Barta bounds for the 4fδ level of ClLi¹⁹⁺ at R = 1.5

An electron in ℝ³ has H = −½Δ − 17/r_A − 3/r_B in atomic units, with A and B fixed 1.5 apart. With ξ = (r_A+r_B)/1.5 and η = (r_B−r_A)/1.5, 4fδ is ρ²e^(2iφ)f(ξ)g(η), in cylindrical ρ and φ, where f has no node and g has one node. We enclose its energy E without any integral.

Bounds are rounded outwards (lower ones down, upper ones up). Gaps come from the printed bounds.

For E = −(8/9)p², 2r_Ar_B(H−E) acts on fg as the sum of
X = −(ξ²−1)∂² − 6ξ∂ + p²(ξ²−1) − 30ξ and Y = −(1−η²)∂² + 6η∂ + p²(1−η²) − 21η.
X's lowest eigenvalue α and Y's second β grow with p and cancel at 4fδ, so α + β ≥ 0 at some p proves E ≥ −(8/9)p². Barta's inequality, applied between the nodes, keeps them within the ranges of Xf/f and Yg/g for trial functions with the right numbers of nodes. These ratios have poles unless Xf and Yg vanish at the nodes.

From below, take p = 3.55, t = (ξ−1)/(ξ+1) in [0,1), and f = (ξ+1)^(1.23) e^(−3.55ξ)h(t). Then Xf/f has the term (7.1×4.23 − 30)ξ ≥ 0.033, and the rest is −12.423 − 3.9729t − [t(1−t)²h″ + (3 − 13.74t − 3.46t²)h′]/h. Put h = exp(∫v dt) with v = 0.26. That makes the rest
−13.203 − 0.4681t + 1.0348t² − 0.0676t³,
whose turning and end values are −13.2030 at t = 0, −13.2567 at 0.23 and −12.7039 at 1. Adding the ξ term's 0.033, α ≥ −13.224.
Put g = (η−0.62)exp(∫v dη) with v = ℓ + (η−0.62)(0.42 − 0.27η), where ℓ ≈ 3.0214 has the least degree that makes Yg vanish at 0.62. Then Yg/g = 12.6025 − 21η − 12.6025η² − (1−η²)(8.2108 + 2.7037η − 1.1459η² − 0.3172η³ + 0.0729η⁴) + 6η(2.7610 + 0.5874η − 0.27η²) − (−8.9066 − 6.5829η − 0.84η² + 0.54η³), the last bracket coming from differentiating the factor (η−0.62). That is
13.2983 − 0.5545η + 1.1186η² + 0.8609η³ − 1.2188η⁴ − 0.3172η⁵ + 0.0729η⁶,
whose turning and end values are 13.2818 at η = −1, 13.7204 at −0.63, 13.2366 at 0.22, 13.4286 at 0.78 and 13.2601 at 1. So β ≥ 13.236, α + β ≥ 0.012, and E ≥ −(8/9)(3.55)² ≥ −11.203. Here and below, coefficients are shown rounded, but each step and value uses the exact ones.

From above, take p = 3.52, and f = (ξ+1)^(1.26) e^(−3.52ξ)h(t). Then Xf/f has the term (7.04×4.26 − 30)ξ ≤ −0.0096, and the rest is −12.6504 − 4.1076t − [t(1−t)²h″ + (3 − 13.56t − 3.52t²)h′]/h. Put h = exp(∫v dt) with v = 0.24. That makes the rest
−13.3704 − 0.9108t + 0.96t² − 0.0576t³,
whose turning and end values are −13.3704 at t = 0, −13.5930 at 0.50 and −13.3788 at 1. Adding the ξ term's −0.0096, α ≤ −13.380.
Put g = (η−0.62)exp(∫v dη) with v = ℓ + (η−0.62)(0.34 − 0.14η), where ℓ ≈ 3.0214 has the least degree that makes Yg vanish at 0.62. Then Yg/g = 12.3904 − 21η − 12.3904η² − (1−η²)(8.3265 + 2.1192η − 0.6048η² − 0.1195η³ + 0.0196η⁴) + 6η(2.8106 + 0.4268η − 0.14η²) − (−9.0666 − 6.3229η − 0.68η² + 0.28η³)
= 13.1305 + 0.0676η − 0.2183η² + 1.1187η³ − 0.6244η⁴ − 0.1195η⁵ + 0.0196η⁶,
which runs from 11.2406 at η = −1 to 13.3741 at 1. So β ≤ 13.375, α + β ≤ −0.005, and E ≤ −(8/9)(3.52)² ≤ −11.01.

At p = 3.55, α's floor −13.224 becomes −16.37 without the coefficient 0.26. At p = 3.55, β's floor 13.236 becomes 8.53 with the node 0.62 at 0.57, 9.62 with the node 0.62 at 0.67, 9.19 without the coefficient 0.42 and 10.65 without the coefficient −0.27. Without (ξ+1)^(1.23), Xf/f would fall like −8.7ξ and give no bound.

Tuning p, the nodes and the polynomials in the two exponents, of the listed degrees in t and η, gives these bounds on E. It starts from a fit to the finite-difference results below. The slack is how far the floors lie under α and β at the true p.
degrees | lower | upper | gap/(−E) | slack under α, β | time
0, 1 | −15.0 | −10.5 | 40% | 3, 4 | 30 ms
0, 2 | −12.5 | −10.7 | 16% | 3, 0.7 | 40 ms
1, 3 | −11.19 | −11.08 | 0.99% | 0.008, 0.1 | 60 ms
1, 4 | −11.153 | −11.091 | 0.56% | 0.008, 0.009 | 60 ms
2, 5 | −11.1469 | −11.1457 | 0.011% | 0.001, 0.0008 | 60 ms
3, 7 | −11.146059 | −11.145971 | 0.00079% | 7×10⁻⁶, 4×10⁻⁵ | 90 ms
4, 9 | −11.1460409 | −11.1460386 | 2.1×10⁻⁵% | 1×10⁻⁶, 2×10⁻⁶ | 0.1 s

Finite differences, uncertified, give E ≈ −11.1460 and α = −β ≈ −13.29, with g vanishing at η ≈ 0.619.